Gap of an XYZ ferromagnet at its factorizing field on the centred square lattice

Spins ½ sit on the centred square lattice (each corner site has 4 axial bonds and 4 diagonal bonds; each centre site has 4 diagonal bonds). H sums a term h over the bonds: P + (1/2)Q, where P projects on 3|↑↑⟩ − 4|↓↓⟩ and Q on the singlet. Bound the least nonzero level Δ in the limit of large tori.

All bounds are rounded outwards (lower ones down, upper ones up). The percentage width comes from the printed bounds.

In Pauli matrices, h = 3/8 − (73/200)XX′ + (23/200)YY′ + (1/8)ZZ′ − (7/100)(Z + Z′). The two uniform products of |↑⟩ ± (√3/2)|↓⟩ have zero energy, and overlap by 1/7 per site.

Upper bounds. Call one ground state's spin 0 and the orthogonal spin 1. Then h gives 01 the energy 73/100 and 11 the energy 1/25, with amplitude 23/100 for 01 ↔ 10 and −2√3/25 for 01 ↔ 11. Waves of a few flips become orthogonal to both ground states on large tori. One flip spread evenly over all sites costs 6 × 24/25 = 144/25. The normalized uniform waves of one flip on corner sites, one flip on centre sites, two on axial bonds and two on diagonal bonds have the matrix [[169/25,23/25,−4√6/25,−4√3/25], [23/25,73/25,0,−4√3/25], [−4√6/25,0,513/50,23√2/50], [−4√3/25,−4√3/25,23√2/50,39/5]], whose lowest level gives Δ ≤ 2.7007. The best one-flip Bloch wave found gives Δ ≤ 2.711. Bloch waves of all configurations within 1, 2 moves of one flip (8, 50 per cell, 0.03 s) give 2.7007, 2.7003, and 99.8% of the best one's weight is on single flips. Allowing up to 4 moves gains nothing in the first 5 digits.

Lower bounds come from H² ≥ γH. In H², products of disjoint bonds are ≥ 0, and adjacent ones obey {h,h′} ≥ −c(h + h′), with c set by the worse parity sector of three spins:
on ↓↑↑, ↑↓↑, ↑↑↓, ↓↓↓: h + h′ = [[61,−25,0,−48], [−25,50,−25,0], [0,−25,61,−48], [−48,0,−48,128]]/100, {h,h′} = [[1800,−1525,2929,−4272], [−1525,1250,−1525,2400], [2929,−1525,1800,−4272], [−4272,2400,−4272,8192]]/10000, c = 0.1851 ≤ 0.186
Also (1/2)h ≤ h² ≤ h. So the weakest bonds, the axial ones, are left with γ = 1/2 − 14 × 0.186 ≈ −2.1, which proves nothing.

Knabe's argument squares the star of bonds at each site, which counts each adjacent pair once and each h² twice. The star of 8 at corner sites has gap ≥ 0.646 and the star of 4 at centre sites has gap ≥ 0.628 (a root of 10000x⁴ − 72200x³ + 175337x² − 164386x + 50424). Then the weakest bonds, the diagonal ones, are left with γ = 0.646 + 0.628 − 1, and Δ ≥ 0.274.
The triangles of bonds have gap 111/100. Square each instead, correct the count of h², and pay c for the adjacent pairs left over. Then the weakest bonds, the axial ones, are left with γ = 2 × 1.11 − 1 − 10 × 0.186 ≈ −0.64, which proves nothing.

A semidefinite program instead splits H² − γH, sharing out its nearby products and each P and Q among clusters so that every cluster's operator is ≥ 0:
clusters added | shapes so far | unknown weights | Δ ≥ | seconds
three connected sites | 7 | 18 | 0.486 | 0.05
a site with its neighbours and all their mutual bonds | 9 | 54 | 2.6936 | 5
loops of 3 and 4 sites | 10 | 58 | 2.6936 | 5
all connected sets of 4 | 31 | 245 | 2.6936 | 6
all connected sets of 5 | 123 | 1630 | 2.6975 | 14
two loops with a common bond, up to 7 sites | 124 | 1644 | 2.6976 | 14
Without the products of disjoint bonds, the last row would give 1.91.

So 2.6976 ≤ Δ ≤ 2.7003, a width of 0.10% of the upper bound.